Moment hierarchy for the spin-1/2 XXZ model on the checkerboard lattice, J = (1, 1), Δ = 0.5

Spins 1/2 with Pauli matrices X, Y, Z sit on the infinite checkerboard lattice (a square lattice with both diagonals in every other square). Its 2D cell has two sites (A1, A2), and A2(1,0) is A2 shifted by (1,0) cells. Each cell's six bonds form two symmetry classes:
class 1, J₁ = 1: A1–A2, A1–A2(1,0), A1–A2(0,1), A1–A2(1,1) (making a connected net)
class 2, J₂ = 1: A1–A1(0,1), A2–A2(1,0) (making chains)
H = Σ J (XᵢXⱼ + YᵢYⱼ + Δ ZᵢZⱼ) counts each bond once, with Δ = 0.5. Bound the ground-state energy per site, e.

Bounds and proved ranges are rounded outwards (lower ends down, upper ends up). Gaps and percentages come from the printed numbers.

Let t₁, t₂ be the means of ⟨XX + YY⟩ over each class and z₁, z₂ those of ⟨ZZ⟩ over each class. Then e = 2t₁ + t₂ + z₁ + 0.5 z₂. Averaged over spin rotations about z, a bond has ⟨XX⟩ = ⟨YY⟩ = t/2. Squares give a first bound. Products are symmetrized, so that anticommuting strings cancel, and a string outside H is bounded by ±1.
Call A1 site 0 and A2, A2(1,0), A2(0,1), A2(1,1), A1(0,1), A1(0,−1) sites 1 to 6, with T₁ = X₀X₁+X₀X₂+X₀X₃+X₀X₄+Y₀Y₁+Y₀Y₂+Y₀Y₃+Y₀Y₄, T₂ = X₀X₅+X₀X₆+Y₀Y₅+Y₀Y₆, T₃ = Z₀Z₁+Z₀Z₂+Z₀Z₃+Z₀Z₄ and T₄ = Z₀Z₅+Z₀Z₆. For V = 7.43 + T₁ + T₂ + 0.61 T₃ + 0.61 T₄,
  0 ≤ V² = 55.2049 + 14.86 T₁ + 14.86 T₂ + 9.0646 T₃ + 9.0646 T₄ + T₁² + 2T₁T₂ + 1.22 T₁T₃ + 1.22 T₁T₄ + T₂² + 1.22 T₂T₃ + 1.22 T₂T₄ + 0.3721 T₃² + 0.7442 T₃T₄ + 0.3721 T₄².
On average T₁ = 4t₁, T₂ = 2t₂, T₃ = 4z₁, T₄ = 2z₂, T₁² ≤ 24 + 4t₂ − 8z₁, T₁T₂ ≤ 8 + 4t₁, T₁T₃ = −4t₁, T₁T₄ = 0, T₂² ≤ 8 − 4z₂, T₂T₃ = 0, T₂T₄ = −2t₂, T₃² ≤ 12 + 4z₂, T₃T₄ ≤ 4 + 4z₁ and T₄² ≤ 4, so 62.56 t₁ + 31.28 t₂ + 31.2352 z₁ + 15.6176 z₂ ≥ −112.1353.
Multiplying by 0.03197 gives e ≥ −3.58497 + R, with the remainder R = −0.00005 t₁ − 0.00003 t₂ + 0.00142 z₁ + 0.00071 z₂ (rounded away from zero). Since t₁ ≤ 2, t₂ ≤ 2, z₁ ≥ −1 and z₂ ≥ −1, R ≥ −0.00229. So e ≥ −3.5873.

Any state bounds e from above. These repeat a unit along the given cell vectors, perhaps with commuting or disjoint gates on top, so that interval arithmetic can evaluate them on the infinite lattice.
optimized unit | repeated by | e ≤
two unentangled spins | (1,0) (0,1) | −1 + 10⁻⁶
two spins with 6 commuting gates exp(−iθSᶻSᶻ), one a bond, in local axes | (1,0) (0,1) | −1.4994
one 16-site cluster | (2,2) (2,−2) | −1.5757
one 16-site cluster joined by three 4-site gates | (2,−2) (1,3) | −1.6525

The matrix ⟨P†Q⟩ over any list of operators is positive semidefinite in every state. A ground state averaged over symmetries keeps its energy, so entries can be equated under translations and 8 point operations, and many vanish or coincide by spin symmetries and time reversal. Optimizing over the remaining entries, or moments, is a semidefinite program, whose dual certificate is verified in interval arithmetic. The list is centred on A1, with 1 included, and reach is the sum of an operator's sites' distances from the centre, in bonds. For example, with A1, A2, A1(0,1), A2(1,0) as sites 0 to 3, the matrix's real part includes
P \ Q | X₀ | X₁ | X₂ | iZ₀Y₂ | iZ₀Y₃
X₀ | 1 | (1/2)t₁ | (1/2)t₂ | (1/2)t₂ | (1/2)t₁
X₁ | (1/2)t₁ | 1 | ⟨X₁X₂⟩ | 0 | 0
X₂ | (1/2)t₂ | ⟨X₁X₂⟩ | 1 | −z₂ | 0
iZ₀Y₂ | (1/2)t₂ | 0 | −z₂ | 1 | ⟨X₁X₂⟩
iZ₀Y₃ | (1/2)t₁ | 0 | 0 | ⟨X₁X₂⟩ | 1

rung | operators added (how many) | moments | e ≥ | relative gap to −1.6525 | uncertified t₁, t₂, z₁, z₂ | seconds
1 | X, Y, Z to reach 1 (21); H's own bond strings to reach 1 (18) | 12 | −1.9658 | 19% | −0.54, −0.54, −0.24, −0.24 | <0.1
2 | X, Y, Z to reach 2 (69); H's own bond strings to reach 3 (90) | 257 | −1.9658 | 19% | −0.54, −0.54, −0.24, −0.24 | <0.1
3 | other Pauli strings on bonds to reach 3 (180) | 504 | −1.9240 | 16% | −0.55, −0.47, −0.24, −0.21 | 0.2
4 | products of spins two steps apart to reach 2 (225) | 1160 | −1.9160 | 16% | −0.56, −0.44, −0.25, −0.20 | 1
5 | three-spin products to reach 2 (405) | 1160 | −1.8915 | 14% | −0.54, −0.46, −0.24, −0.20 | 3
6 | X, Y, Z to reach 3 (141); H's own bond strings to reach 4 (156); other Pauli strings on bonds to reach 5 (516); three-spin products to reach 3 (945) | 4541 | −1.8105 | 9.6% | −0.61, −0.27, −0.26, −0.12 | 52
Three-spin products live on connected triples.

Starting from rung 5's −1.8915, each group of operators is either dropped or extended by one shell, and the extensions' gains were used to choose rung 6:
operators | e ≥ if dropped | next reach (how many) | moments | e ≥ if extended
X, Y, Z | −1.9033 | 3 (141) | 1681 | −1.8901
H's own bond strings | −1.8923 | 4 (156) | 1612 | −1.8901
other Pauli strings on bonds | −1.9043 | 4 (312) | 1693 | −1.8894
products of spins two steps apart | −1.9009 | not run | – | –
three-spin products | −1.9160 | 3 (945) | 1756 | −1.8151
Dropping three-spin products costs most, 0.0245 or 10% of that rung's gap. Of the extensions that were run, that of three-spin products gains most, 0.0764 or 32% of that rung's gap.

Rung 6 raises the −3.5873 worked out above to −1.8105, with a separate certificate that isn't printed. So −1.8105 ≤ e ≤ −1.6525, which is 0.6525 to 0.8105 below the unentangled state's −1. Diagonalizing 16 sites with periods (2,2) (2,−2) gives an uncertified −1.8501, which the lower bound rules out for the infinite lattice. Minimizing and maximizing a mean under rung 5 and e ≤ −1.6525 bounds it too.
symmetry-averaged mean | rung 6, uncertified | best trial state | proved range
t₁ | −0.607 | −0.726 | −1.087 to −0.021
t₂ | −0.273 | 0.095 | −1.332 to 0.781
z₁ | −0.262 | −0.303 | not run
z₂ | −0.120 | 0.016 | −0.720 to 0.472
XX on A1–A1(1,0) (2 steps) | 0.151 | not run | −0.432 to 0.525
XX on A1–A1(1,1) (2 steps) | 0.016 | not run | −0.439 to 0.486
XX on A1–A1(2,0) (3 steps) | 0.020 | not run | −0.680 to 0.670
XX on A1–A2(−1,−1) (3 steps) | −0.025 | not run | not run
XX on A1–A1(2,2) (4 steps) | 0.039 | not run | not run

At other values of Δ, rung 5 and a state with commuting gates, its repeating unit and angles chosen afresh for each row, give these bounds, beside the rung's uncertified means:
Δ | e ≥ | e ≤ | relative gap | t₁ | t₂ | z₁ | z₂ | XX on A1–A1(1,0)
−0.1 | −1.5175 | −1.2671 | 20% | −0.54 | −0.50 | −0.19 | −0.17 | 0.09
0.1 | −1.6324 | −1.3360 | 22% | −0.54 | −0.48 | −0.21 | −0.18 | 0.09
0.3 | −1.7580 | −1.4143 | 24% | −0.55 | −0.47 | −0.23 | −0.19 | 0.09
0.7 | −2.0315 | −1.5897 | 28% | −0.54 | −0.45 | −0.25 | −0.21 | 0.08
0.9 | −2.1769 | −1.6841 | 29% | −0.53 | −0.44 | −0.26 | −0.22 | 0.08
1.3 | −2.4810 | −1.9662 | 26% | −0.52 | −0.43 | −0.28 | −0.23 | 0.07